Order of two Bloch levels at k = (0, 0, 1) in a body-centred tetragonal lattice with space group I4/mmm

A particle in the infinite continuum has H = −∇² + V, with

V = −1.5 C₁
C₁ = cos x cos z + cos y cos z

The coordinates are the phases bᵢ·r of the conventional cell's reciprocal basis, so ∇² = ∂x² + ∂y² + 0.75∂z², with energies in units of ħ²b₁²/2m. Reciprocal vectors G = (h, j, l) have integer entries with h + j + l even, and |G|² = h² + j² + 0.75l².

At Bloch vector k = (0, 0, 1), sector A is even under (x, y, z) → (−x, y, z) and (−y, −x, z), and odd under (x, y, −z). Sector B is even under (−x, y, z), (−y, −x, z) and (−y, x, −z). Bound their lowest levels, E_A and E_B, and Δ = E_B − E_A.

Bounds are rounded outwards (lower ones down, upper ones up). Percentages, and bounds on Δ for this V, come from the printed numbers.

Term by term, V ≥ v = −(1.5×2) = −3.

Sector A has symmetrized waves of kinetic energy 0.75, 2.75, 4, …, of which seven are needed.

function | kinetic energy t | mean square
f₁ = sin z | 0.75 | 1/2
f₂ = cos x cos y sin z | 2.75 | 1/8
f₃ = cos x sin 2z + cos y sin 2z | 4 | 1/2
f₄ = cos 2x sin z + cos 2y sin z | 4.75 | 1/2
f₅ = sin 3z | 6.75 | 1/2
f₆ = cos x cos y sin 3z | 8.75 | 1/8
f₇ = cos 2x sin 3z + cos 2y sin 3z | 10.75 | 1/2

C₁f₁ = (1/2) f₃
Vf₁ = −0.75 f₃
C₁f₃ = (1/2) f₁ + f₂ + (1/4) f₄ + (1/2) f₅ + f₆ + (1/4) f₇
Vf₃ = −0.75 f₁ − 1.5 f₂ − 0.375 f₄ − 0.75 f₅ − 1.5 f₆ − 0.375 f₇

So f₁ has energy θ = 0.75, and squared couplings (after normalization) w₃ = 0.75² = 0.5625. Orthogonal to f₁ and f₃, H ≥ t + v ≥ 2.75 − 3 = −0.25. So E = −0.41 is a lower bound if the Schur complement of H − E on f₁ and f₃ is nonnegative. Each other function lowers that by at most the product of its couplings over t + v − E, which leaves 1/2 × [[a, b], [b, c]], with
a = 1.16
c = 4.41 − 0.5625/0.16 − 0.140625/2.16 − 0.5625/4.16 − 0.5625/6.16 − 0.140625/8.16 ≥ 0.585
b = −0.75
As a > 0 and ac ≥ b², E_A ≥ −0.41. From above, f₁ + u f₃ has energy (0.75 − 1.5 u + 4 u²)/(1 + u²), and u = 0.22 gives E_A ≤ 0.59.

Sector B starts at t = 0.75, 1, 2.75, …, of which five are needed.

function | t | mean square
g₁ = cos z | 0.75 | 1/2
g₂ = cos x + cos y | 1 | 1
g₃ = cos x cos y cos z | 2.75 | 1/8
g₄ = cos x cos 2z + cos y cos 2z | 4 | 1/2
g₅ = cos 2x cos z + cos 2y cos z | 4.75 | 1/2

C₁g₁ = (1/2) g₂ + (1/2) g₄
Vg₁ = −0.75 g₂ − 0.75 g₄
C₁g₂ = g₁ + 2 g₃ + (1/2) g₅
Vg₂ = −1.5 g₁ − 3 g₃ − 0.75 g₅

Here θ = 0.75, and w₂ = 0.75²×2 = 1.125 and w₄ = 0.75² = 0.5625. Keeping g₁ and g₂, with E = −1.12 below 2.75 − 3:
a = 1.87 − 0.5625/2.12 ≥ 1.604
c = 4.24 − 2.25/0.87 − 0.5625/2.87 ≥ 1.457
b = −1.5
As a > 0 and ac ≥ b², E_B ≥ −1.12. From above, g₁ + u g₂ has energy (0.75 − 3 u + 2 u²)/(1 + 2 u²), and u = 0.63 gives E_B ≤ −0.19.

So far −1.71 ≤ Δ ≤ 0.22, which leaves the order open. Now let P project on a sector's n functions of least kinetic energy, listed above or not. Ritz's upper bound ignores the rest. Schur's lower bound keeps the couplings to them, but lowers V to −3 among them. Aronszajn's lowers W = V + 3 ≥ 0 to WP(PWP)⁻¹PW, and also bounds the second level, which Temple's inequality needs.

sector | n | Ritz (upper) | Schur | Aronszajn | Temple | (upper − best lower)/splitting | time
A | 1 | 0.75 | −0.26 | −0.26 | no bound | 93% | 4 ms
A | 3 | 0.573 | 0.546 | 0.550 | 0.507 | 2.1% | 4 ms
A | 8 | 0.5612 | 0.5596 | 0.5596 | 0.5549 | 0.15% | 4 ms
A | 19 | 0.5600108 | 0.5600091 | 0.5600091 | 0.5599943 | 0.00016% | 4 ms
B | 1 | 0.75 | −2.38 | −2.03 | no bound | 255% | 4 ms
B | 3 | −0.36 | −0.74 | −0.65 | −0.84 | 27% | 4 ms
B | 7 | −0.5229 | −0.5332 | −0.5324 | −0.5535 | 0.87% | 6 ms
B | 16 | −0.530417 | −0.530452 | −0.530451 | −0.530658 | 0.0031% | 3 ms
B | 37 | −0.53044727 | −0.53044729 | −0.53044729 | −0.53044740 | 1.8×10⁻⁶% | 4 ms

Hence −1.09045809 ≤ Δ ≤ −1.09045637, and B is lower. Among all the levels at this k (uncertified), E_A is band 2 and E_B is band 1.

First-order perturbation theory gives Δ = 0, missing the splitting. Second order gives 0.75 − 0.5625/3.25 ≈ 0.577 for A, which is provably too high, by about 1.6% of |Δ|. For B it gives 0.75 − 1.125/0.25 − 0.5625/3.25 ≈ −3.923, which is provably too low, by about 311% of |Δ|.

With λV in place of V, the two unrounded second-order sums predict Δ ≈ −4.5 λ².

λ | predicted | certified Δ
−1 | −4.50 | [−1.10, −1.09]
0.25 | −0.281 | [−0.177, −0.176]
0.5 | −1.13 | [−0.462, −0.461]
1 | −4.50 | [−1.10, −1.09]
2 | −18.0 | [−2.24, −2.23]
4 | −72.0 | [−3.67, −3.66]